Periodic minorants for the fluxonium potential 0.5φ² − 6 cos φ

A Josephson junction shunted by an inductor, at zero flux, has H = 4n² + V in units of its charging energy, with V = 0.5φ² − 6 cos φ. Here n = −i d/dφ, and φ runs over the whole line. Bound the two lowest levels, E₀ and E₁.

Bounds, including those on π² and E₁ − E₀, are rounded outwards (lower ones down, upper ones up). Gaps come from the printed numbers.

Replacing the cosine by −6 leaves an oscillator of frequency √8, so E₀ ≥ −4.59 and E₁ ≥ −1.76. To do better, take a whole number M, put z = cos(φ/M), and keep the first J of the positive terms in φ² = M²[2(1 − z) + (1/3)(1 − z)² + (4/45)(1 − z)³ + …], for |φ| ≤ πM. Neumann cuts at ±πM only lower the levels, so in each parity the lesser of the inner level and the least V outside is a lower bound. With M = 3, V > 38.1 outside, as π² > 9.8, and J = 1 gives V ≥ −24z³ + 9z + 9 inside. The inner problem's lowest even and odd states ψ have the sign of a factor G, so μₜ = ∫zᵗGψ dφ are moments of a positive measure (Handy and Bessis). Write (H − E)Gh(z) = GR, with primes for d/dz. Then ∫GRψ dφ = 0 is their recursion.
For E₀, with G = 1 and μ₀ = 1:
  R = ((4/9)z² − 4/9)h″ + (4/9)zh′ + (−24z³ + 9z + 9 − E)h
  −24μₜ₊₃ + 9μₜ₊₁ + [(1/9)(4t² + 81) − E]μₜ − (4/9)t(t − 1)μₜ₋₂ = 0
  μ₃ = (9 − E + 9μ₁)/24
  μ₄ = (85μ₁ − 9Eμ₁ + 81μ₂)/216
  μ₅ = (179 − 27E + 243μ₁ + 776μ₂ − 72Eμ₂)/1728
At E = −2.6,
  h = z⁷ − 4z⁵ + 6z⁴ − 4.4z³ + 2.4z² − 1.023z + 0.229
  h′ = 7z⁶ − 20z⁴ + 24z³ − 13.2z² + 4.8z − 1.023
  h″ = 42z⁵ − 80z³ + 72z² − 26.4z + 4.8
  R = −24z¹⁰ + 105z⁸ − (4978/45)z⁷ + 69.6z⁶ − (1018/9)z⁵ + (36457/375)z⁴ − (19103/1125)z³ − (27301/3000)z² + (22093/15000)z + 3923/7500
R is positive for −1 < z < 1. As h > 0 too, the local energy E + R/h exceeds E, and E₀ > −2.6 (Barta).
For E₁, with G = sin(φ/6) and μ₀ = 1:
  R = ((4/9)z² − 4/9)h″ + ((8/9)z + 4/9)h′ + (−24z³ + 9z + 82/9 − E)h
  −24μₜ₊₃ + 9μₜ₊₁ + [(2/9)(2t² + 2t + 41) − E]μₜ + (4/9)tμₜ₋₁ − (4/9)t(t − 1)μₜ₋₂ = 0
  μ₃ = (82 − 9E + 81μ₁)/216
  μ₄ = (4 + 90μ₁ − 9Eμ₁ + 81μ₂)/216
  μ₅ = (182 − 27E + 307μ₁ + 848μ₂ − 72Eμ₂)/1728
At E = 3.85,
  h = z⁹ − 1.4z⁷ + 0.6z⁶ + 0.8z⁵ − 0.3z⁴ + 0.11z² − 0.05z + 0.029
  h′ = 9z⁸ − 9.8z⁶ + 3.6z⁵ + 4z⁴ − 1.2z³ + 0.22z − 0.05
  h″ = 72z⁷ − 58.8z⁵ + 18z⁴ + 16z³ − 3.6z² + 0.22
  R = −24z¹² + 42.6z¹⁰ + (1111/36)z⁹ − 27.8z⁸ − 61.61z⁷ + (15481/900)z⁶ + (16771/450)z⁵ − (16681/1800)z⁴ − (33077/4500)z³ + (36397/18000)z² + (923/18000)z + 5863/180000
R is positive for −1 < z < 1, with minimum 0.0039 at z ≈ 0.474. Also h > 0, so E₁ > 3.85.

The table has the best bounds found for other M and J too, each with an exactly checked h. Diagonalization guides the choice of M, E and the highest moment, and the times leave out the lower orders run first. The gap is from E₀'s lower bound to its best upper bound, which is given below, relative to E₁ − E₀ ≈ 6.51.

M | J | highest moment in either parity | E₀ ≥ | E₁ ≥ | gap | seconds
3 | 1 | 20 | −2.4891 | 3.991 | 8.4×10⁻⁴ | 0.4
3 | 2 | 20 | −2.48388 | 4.0257 | 4.3×10⁻⁵ | 0.4
4 | 1 | 24 | −2.4867 | 4.007 | 4.8×10⁻⁴ | 0.6
4 | 3 | 32 | −2.4836067 | 4.028780 | 1.0×10⁻⁶ | 0.9
5 | 4 | 32 | −2.48360013 | 4.0288601 | 2.8×10⁻⁸ | 1
6 | 6 | 40 | −2.4836014 | 4.02886394 | 2.2×10⁻⁷ | 2

For M = 4 and J = 3 the potential is (−2160z⁴ − 32z³ + 2376z² − 1056z + 602)/45. Moments up to z⁴, z⁸, z¹², z¹⁶, z²⁰ and z²⁴ give E₀ ≥ −6.1, −3.05, −2.537, −2.4863, −2.483694 and −2.4836067.

From above, a Gaussian of variance v, and φ times it, have the energies
  1/v + 0.5v − 6 exp(−0.5v)
  3/v + 1.5v − 6(1 − v) exp(−0.5v)

oscillator states of each parity | v | E₀ ≤ | E₁ ≤
1 | 0.7 | −2.449 | 4.068
4 | 0.7 | −2.483551 | 4.02984
12 | 0.7 | −2.48359995 | 4.02886408
45 | 0.6 | −2.48359995 | 4.02886408

So the best bounds put the transition energy E₁ − E₀ in [6.51246389, 6.51246421].